Effective mass along ∇z from the ground state's density, in an orthorhombic lattice with space group Pma2

In the infinite continuum, H = −∇² + (∇²√ρ)/√ρ has ground state √ρ, where

ρ = 1 − 0.15 C₁ − 0.3 C₂ + 0.4 C₃ − 0.4 C₄
C₁ = cos y
C₂ = cos z
C₃ = sin x sin y
C₄ = cos y sin z

The coordinates are the phases of the reciprocal basis vectors, in which ∇² = ∂x² + 1.5∂y² + 2∂z². For small k along ∇z the lowest band is φ|k|². Bound φ = m/m*, which is also a mean-field condensate's superfluid fraction at this density.

Bounds are rounded outwards (lower ones down, upper ones up). Percentages come from the printed numbers.

For periodic u, the state √ρ exp(iκ(z + u)) has energy κ²J, where J = ⟨ρ|∇(z + u)|²⟩ is a mean over the cell. The best u is exact to order κ², so φ = min J/2. Subdividing the cell proves 0.19 ≤ ρ ≤ 1.81, so φ ≥ 0.19. By Cauchy–Schwarz, any conserved current also gives a lower bound. A uniform one gives φ ≥ 1/⟨1/ρ⟩ ≥ 0.83, and straight streamlines (Leggett) the mean of each line's harmonic mean, φ ≥ 0.90. At fixed z, ρ averages to 1 − 0.3 cos z, so the best u(z) gives the harmonic mean of that, φ ≤ 0.954.

Any u has a residual r = ∇·ρ∇(z + u), and correcting it would lower J by exactly ⟨r (−∇·ρ∇)⁻¹ r⟩. Replacing ρ there by its extremes puts the minimum between J − R/0.19 and J − R/1.81, where R = ⟨r (−∇²)⁻¹ r⟩. These eleven waves are needed, with −∇²f = tf:

wave | t | mean square
f₁ = sin z | 2 | 1/2
f₂ = cos y cos z | 3.5 | 1/4
f₃ = cos y | 1.5 | 1/2
f₄ = cos z | 2 | 1/2
f₅ = cos y sin z | 3.5 | 1/4
f₆ = sin x sin y sin z | 4.5 | 1/8
f₇ = cos 2y cos z | 8 | 1/4
f₈ = sin 2z | 8 | 1/2
f₉ = sin x sin 2y cos z | 9 | 1/8
f₁₀ = cos y cos 2z | 9.5 | 1/4
f₁₁ = cos 2y sin 2z | 14 | 1/4

∇z·∇C₁ = 0, ∇z·∇C₂ = −2 f₁, ∇z·∇C₃ = 0 and ∇z·∇C₄ = 2 f₂. So u = 0 has r = 0.6 f₁ − 0.8 f₂ and R = 0.6²×(1/2)/2 + 0.8²×(1/4)/3.5 ≈ 0.1357, giving 0.642 ≤ φ ≤ 0.963, which gains nothing from below. Next vary u in f₁ and f₂.

−∇·(C₁∇f₁) = 2 f₅
−∇·(C₂∇f₁) = 2 f₈
−∇·(C₃∇f₁) = 2 f₆
−∇·(C₄∇f₁) = −2 f₁₀
−∇·(C₁∇f₂) = f₄ + (5/2) f₇
−∇·(C₂∇f₂) = (3/4) f₃ + (11/4) f₁₀
−∇·(C₃∇f₂) = (5/2) f₉
−∇·(C₄∇f₂) = f₈ + (7/4) f₁₁

With coefficients c₁ and c₂, J = 2 − 0.6 c₁ + 0.4 c₂ + c₁² + 0.875 c₂². Near its minimum, u = 0.3 f₁ − 0.23 f₂ has J ≈ 1.8643 and
r = 0.005 f₂ − 0.05175 f₃ − 0.0345 f₄ + 0.09 f₅ − 0.24 f₆ − 0.08625 f₇ + 0.088 f₈ + 0.23 f₉ − 0.42975 f₁₀ − 0.161 f₁₁.
Then R ≈ 0.0101 (its largest parts being 48% from f₁₀, 16% from f₆ and 8.8% from f₃), so 0.905 ≤ φ ≤ 0.930. The best u has the symmetry of ∇z·∇ρ, and all such waves up to a cutoff give:

symmetrized waves in u | J/2 ≤ | φ ≥ | φ ≤ | width/(1 − φ) | time
6 with t ≤ 3.5 | 0.932 | 0.908 | 0.929 | 28% | 1 ms
16 with t ≤ 7.5 | 0.931 | 0.911 | 0.929 | 24% | 1 ms
37 with t ≤ 13.5 | 0.9268 | 0.9229 | 0.9264 | 4.7% | 1 ms
87 with t ≤ 24 | 0.92591 | 0.92557 | 0.92588 | 0.42% | 3 ms
193 with t ≤ 42.5 | 0.925828 | 0.925774 | 0.925823 | 0.066% | 6 ms
427 with t ≤ 74 | 0.9258138 | 0.9258110 | 0.9258135 | 0.0034% | 12 ms
580 with t ≤ 91.5 | 0.92581313 | 0.92581247 | 0.92581306 | 0.00080% | 20 ms

So 1.08013166 ≤ m*/m ≤ 1.08013236. Second order in ρ − 1 gives 1 − 0.1357/2, which is provably too high, by about 8.5% of 1 − φ. Along ∇x, φ lies in [0.9827, 0.9828], so that direction is lighter. Along ∇y, φ lies in [0.9424, 0.9425], so that direction is lighter.

Changing the modulation gives:

ρ | second order | certified φ
1 − 0.075 C₁ − 0.15 C₂ + 0.2 C₃ − 0.2 C₄ | 0.9830 | [0.9827, 0.9828]
1 − 0.3 C₂ + 0.4 C₃ − 0.4 C₄ | 0.9321 | [0.9267, 0.9268]
1 − 0.15 C₁ + 0.4 C₃ − 0.4 C₄ | 0.9771 | [0.9758, 0.9759]
1 − 0.15 C₁ − 0.3 C₂ − 0.4 C₄ | 0.9321 | [0.9276, 0.9277]
1 − 0.15 C₁ − 0.3 C₂ + 0.4 C₃ | 0.9550 | [0.9525, 0.9526]